Ground-state bootstrap of two coupled Kerr oscillators with two-photon driving

Bosonic modes a and b have, with no cut-off on the number of quanta,
  H = a†²a² − a†a − 0.25(a†² + a²) + 0.5b†²b² + 2b†b − 2(a†b + b†a) − 0.5(a†²b + b†a²).
Bound its lowest eigenvalue E₀ on both sides.

Bounds, including derived ones, are rounded outwards (lower ones down, upper ones up). Widths and growth factors come from the printed numbers, and keep two significant digits.

Means are taken in a ground state, averaged over complex conjugation, so they are real. The equations of motion are
  [a, H] = 2a†a² − a†b − 0.5a† − a − 2b
  [b, H] = b†b² − 0.5a² − 2a + 2b
Stationarity, ⟨[O, H]⟩ = 0, gives
  O = a: 2⟨a†a²⟩ − ⟨b†a⟩ − 1.5⟨a⟩ − 2⟨b⟩ = 0
  O = b: ⟨b†b²⟩ − 0.5⟨a²⟩ − 2⟨a⟩ + 2⟨b⟩ = 0
  O = a²: 4⟨a†a³⟩ − 2⟨a†ab⟩ − ⟨a†a⟩ − 4⟨ab⟩ − ⟨b⟩ − 0.5 = 0
  O = a†b: −2⟨a†b†a²⟩ + ⟨b†²ab⟩ − 0.5⟨a†a²⟩ + ⟨b†ab⟩ − 2⟨a†a⟩ + 0.5⟨ab⟩ + 3⟨b†a⟩ + 2⟨b†b⟩ = 0
  O = ab: 2⟨a†a²b⟩ + ⟨b†ab²⟩ − 0.5⟨a³⟩ − ⟨b†²a⟩ − 2⟨a²⟩ + ⟨ab⟩ − 0.5⟨b†a⟩ − 2⟨b²⟩ = 0
No operator lowers the ground energy, so ⟨O†[H, O]⟩ ≥ 0:
  O = a: −2⟨a†²a²⟩ + ⟨b†a²⟩ + 0.5⟨a²⟩ + ⟨a†a⟩ + 2⟨b†a⟩ ≥ 0
  O = a†: 2⟨a†²a²⟩ − ⟨b†a²⟩ − 0.5⟨a²⟩ + 3⟨a†a⟩ − 2⟨b†a⟩ − 1 ≥ 0
  O = b: −⟨b†²b²⟩ + 0.5⟨b†a²⟩ + 2⟨b†a⟩ − 2⟨b†b⟩ ≥ 0
  O = b†: ⟨b†²b²⟩ − 0.5⟨b†a²⟩ − 2⟨b†a⟩ + 4⟨b†b⟩ + 2 ≥ 0
  O = a†a: 2⟨b†a²⟩ + ⟨a²⟩ + 2⟨b†a⟩ ≥ 0
  O = a†b: 2⟨a†²b†a²b⟩ − ⟨a†b†²ab²⟩ + 0.5⟨a†b†a³⟩ − ⟨b†²a²b⟩ + 2⟨a†b†a²⟩ − 0.5⟨b†a²b⟩ + ⟨a†b†ab⟩ − 2⟨b†²ab⟩ − ⟨b†²b²⟩ + 0.5⟨b†a²⟩ + 2⟨b†a⟩ − 3⟨b†b⟩ ≥ 0

By themselves, squares O†O with O above degree 2 add nothing, since their leading terms can't cancel. They count in the rows that impose both ⟨O†O⟩ ≥ 0 and ⟨O†[H, O]⟩ ≥ 0. The table has the least and greatest ⟨H⟩ that the constraints allow, for all O up to a degree, from exactly checked semidefinite duals. The width between them is relative to 0.630, the best upper bound's gain over the best coherent state, whose energy is about −4.306.

constraints | free moments | lower | upper | width | seconds
squares only | 37 | −4.9441 | none | — | 0.05
both, degree 2 | 55 | −4.9430 | −1.292 | 5.8 | 0.1
both, degree 3 | 126 | −4.9363597 | −4.640 | 0.47 | 2
both, degree 4 | 236 | −4.936349858 | −4.93634946 | 6.3×10⁻⁷ | 33

A trial state with 30 oscillator states a mode gives E₀ ≤ −4.936349857. With constraints left out at degree 3, each bound's distance from the opposite end of the best interval, [−4.936349858, −4.936349857], grows by the factor in brackets:

restriction | lower | upper
O above degree 2 only annihilates | −4.9390 (×270) | −1.608 (×11)
O above degree 2 has at most one creation operator | −4.93654 (×19) | −1.797 (×11)
no O above degree 2 mixes modes | −4.93707 (×73) | −2.331 (×8.8)
⟨O†[H, O]⟩ ≥ 0 only to degree 2, stationarity kept | −4.936414 (×6.5) | −1.839 (×10)
⟨O†O⟩ only to degree 2 | −4.9381 (×180) | −3.683 (×4.2)

With ⟨H⟩ at most the trial state's energy, the constraints bound other means, beside uncertified values.

mean of | certified at degree 3 | an optimum with squares only
a†a | [2.38605, 2.38617] | 2.38
b†b | [1.54989, 1.55002] | 1.55
a†²a² | [4.64357, 4.64398] | 4.62
a† + a | [2.96850, 2.96874] | 2.94
a†² + a² | [3.77909, 3.77942] | 3.76
a†b + b†a | [3.80643, 3.80666] | 3.80
a†b† + ab | [3.04522, 3.04552] | 3.02
a†b†ab | [3.25542, 3.25579] | 3.25

The best coherent state, rounded to a = 1.5 and b = 1.2, gives E₀ ≤ −4.295. The ratio ⟨a†²a²⟩/⟨a†a⟩² is in [0.8155, 0.8158], so the number distribution is narrower than Poisson's. The variance of a + a† is in [0.7377, 0.7398], below the vacuum's 1. The covariance of a†a and b†b is negative, in [−0.44320, −0.44232].